Classical Heisenberg spins on the Lieb lattice, with J₁, J₂, J₃ and J₃′

The infinite Lieb lattice consists of the integer points (x, y) with no odd coordinate (type A) or one (type B), with metric R² = x² + y². Each site has a classical unit vector S in three dimensions, and H = Σ J Sᵢ·Sⱼ, counting each pair once, with couplings labelled by symmetry class.

class | R² | example | pairs per site
1 | 1 | (0,0) to (1,0), A–B | 4/3
2 | 2 | (1,0) to (0,1), B–B | 4/3
3 | 4 | (0,0) to (2,0), A–A | 2/3
3′ | 4 | (−1,0) to (1,0), B–B, a site at its midpoint | 2/3

Bound the ground-state energy per site, E₀, for (J₁, J₂, J₃, J₃′) = (−4, 2, 2, 1), (5, 1, 3, 1), (20, 12, 6, 7) and (20, 5, 8, 6).

Decimal bounds are rounded outwards (lower ones down, upper ones up). Gaps come from the printed bounds.

The Luttinger–Tisza method relaxes |S| = 1 on every site to ⟨|S|²⟩ = 1 on average. The energy is then a quadratic form in Fourier modes, so E₀ ≥ min λ(k), where λ is the lowest eigenvalue of Λ = ½ Σ J e^(ik·r), summed over the separations r from one sublattice to another. Here k·r = ux + vy, and the sublattices are those of (0,0), (0,1) and (1,0). The nonzero upper entries are
Λ₁₁ = J₃(cos 2u + cos 2v)
Λ₁₂ = J₁ cos v
Λ₁₃ = J₁ cos u
Λ₂₂ = J₃′ cos 2v
Λ₂₃ = 2J₂ cos u cos v
Λ₃₃ = J₃′ cos 2u

Symmetric points of the zone, with some exact eigenvalues, are:
k₁ = (0°, 0°): J₃′ − 2J₂, and two more
k₂ = (90°, 0°): −J₃′, and two more
k₃ = (90°, 90°): −2J₃, −J₃′ (×2)

For (−4, 2, 2, 1), in terms of each class's mean C = ⟨Sᵢ·Sⱼ⟩, the energy per site is E = −(16/3)C₁ + (8/3)C₂ + (4/3)C₃ + (2/3)C₃′ ≥ −10. A squared sum of the spins a, b, c, … of a cluster is never negative, and averaging it over the cluster's symmetry images constrains these means. Brackets give the classes of its pairs. Elaborate squares can do better than simple ones, but are listed only where they match the best bound from λ.
On the straight row a (0,0), b (1,0), c (2,0) [ab, bc in class 1; ac in 3], L₁ = ⟨|a − b + c|²⟩ = 3 − 4C₁ + 2C₃ ≥ 0.
On the centred square a (0,−1), b (−1,0), c (0,0), d (1,0), e (0,1) [ac, bc, cd, ce in 1; ab, ad, be, de in 2; ae, bd in 3′], L₂ = ⟨|a + b − c + d + e|²⟩ = 5 − 8C₁ + 8C₂ + 4C₃′ ≥ 0. So E + 13/3 = (2/3)L₁ + (1/3)L₂ + (2/3)(1 − C₃′) ≥ 0.
In floating point, λ = −3, −3.5311, −4 at the symmetric points. The least found is −4.1115, at k = (90°, 62.9°). A grid of N steps along each reciprocal period misses at most B(2π/N)²/8, where B sums bounds on Λ's second derivatives in those phases. With B = 6, the grids N = 8, 64, 8192 (refined only where needed, in interval arithmetic) have the least λ = −4.1040, −4.1111, −4.11146, and so prove E₀ ≥ −4.57, −4.1184, −4.1115. The eigenvector there would need |S|² = (2.37, 0.63, 0) on the sublattices.
Lyons and Kaplan fix ⟨|S|²⟩ on each type of site, so a shift of Λ’s diagonal that sums to zero costs unit spins nothing. Adding 9/8 on A and −9/16 on B lifts the least λ to −3.5625, at k₁. With B = 6, the grid N = 8192 has the least λ = −3.5625, and so proves E₀ ≥ −3.5626. The eigenvector at (0°, 0°) would need |S|² = (0, 3/2, 3/2) on the sublattices.
Coplanar spins at azimuth k·r + φ on the site at r (one φ for each sublattice), with k = (−66.4°, 66.4°), φ = (0°, 0°, 0°), all at polar angle 90° (as whenever none is given), have C = (0.40035, 0.16028, −0.67944, −0.67944) and E ≤ −3.0666. Noncoplanar spins with k = (−68.2°, −68.2°), φ = (0°, 0°, 0°) and polar angles (90°, 31.7°, 148.3°) have C = (0.19514, −0.68580, −0.72417, 0.52392) and E ≤ −3.4858. So −3.5626 ≤ E₀ ≤ −3.4858. Relative to the size of the upper bound, the gaps were 187% (bonds), 24% (squares), 18% (Luttinger–Tisza) and 2.2% (Lyons–Kaplan).

For (5, 1, 3, 1), E = (20/3)C₁ + (4/3)C₂ + 2C₃ + (2/3)C₃′ ≥ −32/3.
On the sites of L₁, L₃ = ⟨|a + b + c|²⟩ = 3 + 4C₁ + 2C₃ ≥ 0.
On the sites of L₂, ⟨|a + b + 2c + d + e|²⟩ = 8 + 16C₁ + 8C₂ + 4C₃′, so L₄ = 2 + 4C₁ + 2C₂ + C₃′ ≥ 0. So E + 13/3 = L₃ + (2/3)L₄ ≥ 0.
Here λ = −2.7284, −4.5249, −6 at the symmetric points. The least found is −6, at k₃. That is weaker than the bound so far. The eigenvector at (90°, 90°) would need |S|² = (3, 0, 0) on the sublattices.
Adding 11/3 on A and −11/6 on B lifts the least λ to −13/3, at k = (60°, 60°).
Coplanar spins with k = (60°, 60°), φ = (0°, 180°, 180°) have C = (−1/2, 1/4, −1/2, −1/2) and E = −13/3. So E₀ = −13/3. The gaps were 146% (bonds) and 0 (squares).

For (20, 12, 6, 7), E = (80/3)C₁ + 16C₂ + 4C₃ + (14/3)C₃′ ≥ −154/3.
On (0,0), (1,0), (0,1) [ab, ac in 1; bc in 2], L₅ = ⟨|a + b + c|²⟩ = 3 + 4C₁ + 2C₂ ≥ 0.
On the sites of L₂, L₆ = ⟨|a + b + c + d + e|²⟩ = 5 + 8C₁ + 8C₂ + 4C₃′ ≥ 0. So E + 61/3 = 2L₃ + (4/3)L₅ + (5/3)L₆ + 2(1 − C₃′) ≥ 0.
Here λ = −17, −16.8039, −12 at the symmetric points. The least found is −17.5000, at k = (90°, 40°). With B = 36, the grids N = 8, 64, 8192 have the least λ = −17.4568, −17.4994, −17.5000, and so prove E₀ ≥ −20.3, −17.543, −17.5001. The eigenvector there would need |S|² = (1.80, 1.20, 0) on the sublattices.
Adding 14/25 on A and −7/25 on B lifts the least λ to −17.2826, at k = (90°, 39.8°). With B = 36, the grid N = 8192 has the least λ = −17.28259, and so proves E₀ ≥ −17.2826. The eigenvector there would need |S|² = (1.76, 1.24, 0) on the sublattices.
Coplanar spins with k = (66.4°, 66.4°), φ = (0°, 180°, 180°) have C = (−0.400349, 0.160279, −0.679441, −0.679441) and E ≤ −13.9999. Noncoplanar spins with k = (42.1°, 90°), φ = (0°, 180°, 180°) and polar angles (101.3°, 0°, 136.8°) have C = (−0.27559, −0.72897, −0.39382, 0.78938) and E ≤ −16.9040. Noncoplanar spins, optimized in the 12-site cell with periods (4,0), (2,4) (directions not listed), have C = (−0.336909, −0.679705, −0.249629, 0.836055) and E ≤ −16.9564. So −17.2826 ≤ E₀ ≤ −16.9564. The gaps were 203% (bonds), 20% (squares), 3.2% (Luttinger–Tisza) and 1.9% (Lyons–Kaplan).

For (20, 5, 8, 6), E = (80/3)C₁ + (20/3)C₂ + (16/3)C₃ + 4C₃′ ≥ −128/3.
On (−1,0), (0,0), (1,0) [ab, bc in 1; ac in 3′], ⟨|a + 2b + c|²⟩ = 6 + 8C₁ + 2C₃′, so L₇ = 3 + 4C₁ + C₃′ ≥ 0. So E + 50/3 = (8/3)L₃ + (10/3)L₄ + (2/3)L₇ ≥ 0.
Here λ = −12.2843, −17.2237, −16 at the symmetric points. The least found is −18.8904, at k = (61.3°, 61.3°). That is weaker than the bound so far. The eigenvector there would need |S|² in about the ratio 1 : 0.29 : 0.29 on the sublattices.
Adding 296/25 on A and −148/25 on B lifts the least λ to −16.3509, at k = (58.2°, 58.2°). With B = 27, the grid N = 8192 has the least λ = −16.35088, and so proves E₀ ≥ −16.3509.
Coplanar spins with k = (58.2°, 58.2°), φ = (0°, 180°, 180°) have C = (−0.526956, 0.277682, −0.444635, −0.444635) and E ≤ −16.3508. So −16.3509 ≤ E₀ ≤ −16.3508. The gaps were 161% (bonds), 1.9% (squares) and 0.00061% (Lyons–Kaplan, all from the grid and rounding).